Two-electron density-matrix bounds for the guanidinium ion (CH₆N₃⁺), (12e, 10o)

The model geometry is planar D3h, with these bond lengths in Å: each C–N 1.33; N1–H1, N1–H2, N2–H3, N2–H4, N3–H5, N3–H6 1.01. Angle: H1–N1–C 121°. H is the Coulomb Hamiltonian of 12 electrons in the 10 natural orbitals of a ¹A₁ CASSCF/cc-pVDZ solution, with 10 inner orbitals (6 a₁, 4 b₂) kept full. This finite model is defined by its integrals in double precision, and its lower bounds say nothing about the continuum.

Orbitals (C2v labels; main atomic weights):
1 (a₂): nonbonding π; N2/N3 2p 99%
2 (b₁): nonbonding π; N1 2p 66%, N2/N3 2p 33%
3 (a₁): σ(C–N); N 2p 49%, C 2s 42%
4 (b₁): π(C–N); N 2p 60%, C 2p 40%
5 (a₁): σ(C–N1); C 2p 41%, N1 2p 31%
6 (b₂): σ(C–N2, C–N3); N2/N3 2p 46%, C 2p 41%
7 (b₁): π*(C–N); C 2p 59%, N 2p 40%
8 (a₁): σ*(C–N); C 2s 55%, N 2p 29%
9 (a₁): σ*(C–N1); C 2p 50%, N1 2p 19%
10 (b₂): σ*(C–N2, C–N3); C 2p 50%, N2/N3 2p 28%

The determinant Φ with occupations |2222220000⟩ lies at −204.5486 hartree. E is H's lowest singlet eigenvalue, in millihartree (mEh) from there, and −E will be called the correlation energy. How closely does each positivity condition bound E, and what does it forbid?

Energy bounds are rounded outwards (lower ones down, upper ones up). The gaps and percentages that follow come from the printed numbers, and are rounded down where marked ≥.

⟨H⟩ is linear in the one- and two-electron density matrices (the moments), so its minimum under conditions that every state obeys is a lower bound, here certified in interval arithmetic. The minimizing moments are called the optimum. With annihilators a, occupations n = a†a and their total N, ⟨B†B⟩ ≥ 0 for any linear combination B of monomials aa (D), a†a† (Q) or a†a (G). For aaa (T1) or a†aa (T2), the three-electron terms cancel in ⟨B†B + BB†⟩ ≥ 0. The moments are spin-invariant, and obey the sum rules ⟨X(N − 12)⟩ = ⟨XS_z⟩ = 0 for X = 1 or a†a. So the 12 electrons form 21 singlet and 45 triplet pairs, and the 8 holes 10 and 18. The 737 distinct moments fill blocks of these sizes.
operators | A₁ | A₂ | B₁ | B₂
D, Q, spin 0 | 20 | 10 | 14 | 11
D, Q, spin 1 | 10 | 10 | 14 | 11
G, spin 0 | 30 | 20 | 28 | 22
G, spin 1 | 30 | 20 | 28 | 22
T1, spin 1/2 | 88 | 77 | 87 | 78
T1, spin 3/2 | 26 | 34 | 30 | 30
T2, spin 1/2 | 268 | 232 | 264 | 236
T2, spin 3/2 | 114 | 111 | 117 | 108

H couples Φ by V = 74 mEh to a function with occupations |2022222000⟩ that lies Δ = 1055 above it, so those two alone reach about Δ/2 − √(V² + Δ²/4) = −5.2. Full CI (3,564 ¹A₁ functions) gives a state Ψ with the leading weights |2222220000⟩ 0.954, |2022222000⟩ 0.0030, |0222222000⟩ 0.0030, |2221121010⟩ 0.0029, |2221211001⟩ 0.0029, |1222211100⟩ 0.0028 and occupations 1.987, 1.987, 1.986, 1.985, 1.980, 1.980, 0.040, 0.022, 0.017, 0.017. Ψ proves E ≤ −101.588 and is numerically exact, so a lower bound's gap to that is its own slack. Among cheaper upper bounds, CISD (94 functions) gives −96.7, CISDT (467 functions) gives −98.7 and CISDTQ (1,425 functions) gives −101.508.

In the ladder, Pauli caps each spin orbital at one electron. An eigenvalue is the least value of a condition's mean square over B with coefficients of norm 1, and the last column has those below −10⁻⁵ of the next two conditions, at each optimum.
conditions | E ≥ | gap | gap over −E | seconds | eigenvalues
D | −9856 | 9754.412 | 9602% | 0.2 | Q −3.2, G −14
D+Pauli | −7178 | 7076.412 | 6966% | 0.2 | Q −1.0, G −9.2
DQ | −480 | 378.412 | 372% | 0.3 | G −0.84, T1 −0.13
DG | −131.2 | 29.612 | 29% | 0.4 | Q −0.040, T1 −0.033
DQG | −116.69 | 15.102 | 15% | 0.5 | T1 −0.0055, T2 −0.0083
DQG+T1 | −107.25 | 5.662 | 5.6% | 1.4 | T2 −0.0024
DQG+T2 | −102.050 | 0.462 | 0.45% | 9.9 | –
DQG+T1+T2 | −102.050 | 0.462 | 0.45% | 11 | –

D alone lets orbital 3 [σ(C–N)] hold 5.47 electrons, and Pauli closes 27% of the D gap.

The D+Pauli optimum violates Q, for example on orbital 3 [σ(C–N)]. For B = a†₃↑a†₃↓, B†B = (1−n₃↑)(1−n₃↓) = 1 − n₃↑ − n₃↓ + n₃↑n₃↓ has the mean 0.002 in Ψ, but −0.999 in that optimum. In all, Q closes 95% of the D+Pauli gap. Imposing this inequality alone gives E ≥ −7136, or 0.6% of the gain from Q.

The DQ optimum violates G, for example on orbitals 2 [nonbonding π], 8 [σ*(C–N)] and 9 [σ*(C–N1)]. Take B₁ = a†₂↑a₉↓ and B₂ = a†₂↑a₈↓.
rounded mean of | Ψ | DQ
B₁†B₁ = (1−n₂↑)n₉↓ = n₉↓ − n₂↑n₉↓ | 0.001 | 0.011
B₂†B₂ = (1−n₂↑)n₈↓ = n₈↓ − n₂↑n₈↓ | 0.001 | −0.009
B₁†B₂ = (1 − n₂↑)a†₉↓a₈↓ | 0.001 | 0.047
The last column's −0.009 for B₂ is already impossible, and the cross term makes it worse. For B = B₁ − B₂, ⟨B†B⟩ = 0.011 − 0.009 − 2×0.047 = −0.092, against 0.000 in Ψ. In all, G closes 96% of the DQ gap. Imposing this 2×2 block alone gains next to nothing. All of G on these 3 orbitals gives E ≥ −478, or 0.6% of the gain from G.

The DG optimum violates Q, for example on orbitals 1, 2 [nonbonding π]. Take B₁ = a†₁↑a†₁↓ and B₂ = a†₂↑a†₂↓.
rounded mean of | Ψ | DG
B₁†B₁ = (1−n₁↑)(1−n₁↓) = 1 − n₁↑ − n₁↓ + n₁↑n₁↓ | 0.003 | 0.001
B₂†B₂ = (1−n₂↑)(1−n₂↓) = 1 − n₂↑ − n₂↓ + n₂↑n₂↓ | 0.003 | 0.001
B₁†B₂ = a₁↓a₁↑a†₂↑a†₂↓ = a†₂↑a†₂↓a₁↓a₁↑ | 0.003 | −0.013
In the last column the cross term's size exceeds the Cauchy–Schwarz limit √(0.001×0.001) = 0.001. For B = B₁ + B₂, ⟨B†B⟩ = 0.001 + 0.001 − 2×0.013 = −0.024, against 0.012 in Ψ. In all, Q closes 49% of the DG gap. Imposing this 2×2 block alone gives E ≥ −130.9, or 2.1% of the gain from Q. All of Q on these 2 orbitals gives E ≥ −130.5, or 4.8% of that gain.

The DQG optimum violates T1, for example on orbitals 3 [σ(C–N)], 5 [σ(C–N1)], 6 [σ(C–N2, C–N3)], 9 [σ*(C–N1)] and 10 [σ*(C–N2, C–N3)]. Take B₁ = a₁₀↑a₆↑a₃↓ and B₂ = a₉↑a₅↑a₃↓ (braces are anticommutators).
rounded mean of | Ψ | DQG
{B₁†, B₁} = n₃↓n₆↑n₁₀↑ + (1−n₃↓)(1−n₆↑)(1−n₁₀↑) = 1 − n₃↓ − n₆↑ − n₁₀↑ + n₃↓n₆↑ + n₃↓n₁₀↑ + n₆↑n₁₀↑ | 0.0027 | −0.0002
{B₂†, B₂} = n₃↓n₅↑n₉↑ + (1−n₃↓)(1−n₅↑)(1−n₉↑) | 0.0027 | −0.0002
{B₁†, B₂} = [n₃↓ + (1−n₃↓)]a†₆↑a†₁₀↑a₉↑a₅↑ = a†₆↑a†₁₀↑a₉↑a₅↑ | −0.0011 | −0.0013
The last column's −0.0002 for B₁ is already impossible, and the cross term makes it worse. For B = B₁ + B₂, ⟨B†B + BB†⟩ = −0.0002 − 0.0002 − 2×0.0013 = −0.0030, against 0.0032 in Ψ. In all, T1 closes 63% of the DQG gap. Imposing this 2×2 block alone gives E ≥ −116.54, or 1.6% of the gain from T1. All of T1 on these 5 orbitals gives E ≥ −116.03, or 7.0% of that gain.

The DQG optimum violates T2, for example on orbitals 3 [σ(C–N)], 4 [π(C–N)], 7 [π*(C–N)] and 8 [σ*(C–N)]. Take B₁ = a†₇↓a₄↑a₃↑ and B₂ = a†₃↓a₈↑a₃↑.
rounded mean of | Ψ | DQG
{B₁†, B₁} = n₃↑n₄↑(1−n₇↓) + (1−n₃↑)(1−n₄↑)n₇↓ = n₇↓ + n₃↑n₄↑ − n₃↑n₇↓ − n₄↑n₇↓ | 0.9710 | 0.9692
{B₂†, B₂} = n₃↑(1−n₃↓)n₈↑ + (1−n₃↑)n₃↓(1−n₈↑) | 0.0032 | −0.0003
{B₁†, B₂} = −[n₃↑ + (1−n₃↑)]a†₃↓a†₄↑a₈↑a₇↓ = −a†₃↓a†₄↑a₈↑a₇↓ | 0.0169 | 0.0299
The last column's −0.0003 for B₂ is already impossible, and the cross term makes it worse. For B = B₁ − 19B₂, ⟨B†B + BB†⟩ = 0.9692 − 361×0.0003 − 38×0.0299 = −0.2753, against 1.4840 in Ψ. In all, T2 closes 97% of the DQG gap. Imposing this 2×2 block alone gives E ≥ −116.66, or 0.2% of the gain from T2. All of T2 on these 4 orbitals gives E ≥ −116.35, or 2.3% of that gain.

The DQG+T1 optimum violates T2, for example on orbitals 1, 2 [nonbonding π] and 7 [π*(C–N)]. Take B₁ = a†₂↓a₇↑a₂↑ and B₂ = a†₁↓a₇↑a₁↑.
rounded mean of | Ψ | DQG+T1
{B₁†, B₁} = n₂↑(1−n₂↓)n₇↑ + (1−n₂↑)n₂↓(1−n₇↑) = n₂↓ − n₂↑n₂↓ + n₂↑n₇↑ − n₂↓n₇↑ | 0.00037 | 0.00044
{B₂†, B₂} = n₁↑(1−n₁↓)n₇↑ + (1−n₁↑)n₁↓(1−n₇↑) | 0.00037 | 0.00044
{B₁†, B₂} = [n₇↑ + (1−n₇↑)]a†₁↓a†₂↑a₂↓a₁↑ = a†₁↓a†₂↑a₂↓a₁↑ | −0.00011 | −0.00070
In the last column the cross term's size exceeds the Cauchy–Schwarz limit √(0.00044×0.00044) = 0.00044. For B = B₁ + B₂, ⟨B†B + BB†⟩ = 0.00044 + 0.00044 − 2×0.00070 = −0.00052, against 0.00052 in Ψ. In all, T2 closes 92% of the DQG+T1 gap. Imposing this 2×2 block alone gains next to nothing. All of T2 on these 3 orbitals gains next to nothing.

The optima's moments, here and above, are uncertified. In this selection, n with no arrow counts both spins, and S is an orbital's spin.
rounded mean of | Ψ | DQG+T1+T2 | DQG+T1 | DQG | DQ
n₁, n₂ | 1.987 | 1.987 | 1.984 | 1.983 | 1.903
n₃ | 1.986 | 1.986 | 1.985 | 1.982 | 1.931
n₄ | 1.985 | 1.984 | 1.982 | 1.980 | 1.892
n₅, n₆ | 1.980 | 1.980 | 1.979 | 1.978 | 1.902
n₇ | 0.040 | 0.040 | 0.044 | 0.050 | 0.274
n₈ | 0.022 | 0.022 | 0.025 | 0.023 | 0.097
n₉, n₁₀ | 0.017 | 0.017 | 0.018 | 0.021 | 0.098
a†₇↑a†₇↓a₁↓a₁↑ | −0.054 | −0.055 | −0.060 | −0.062 | −0.150
a†₇↑a†₇↓a₄↓a₄↑ | −0.051 | −0.051 | −0.054 | −0.068 | −0.191
a†₉↑a†₉↓a₅↓a₅↑ | −0.045 | −0.046 | −0.048 | −0.057 | −0.207
S₄·S₇ | −0.005 | −0.005 | −0.005 | −0.004 | −0.014
S₁·S₇ | −0.004 | −0.004 | −0.004 | −0.004 | 0.000

So −102.050 ≤ E ≤ −101.588. CISD provably holds at least 96.7/116.69 ≥ 82.8% of the correlation energy by DQG, and 96.7/102.050 ≥ 94.7% by DQG+T1+T2.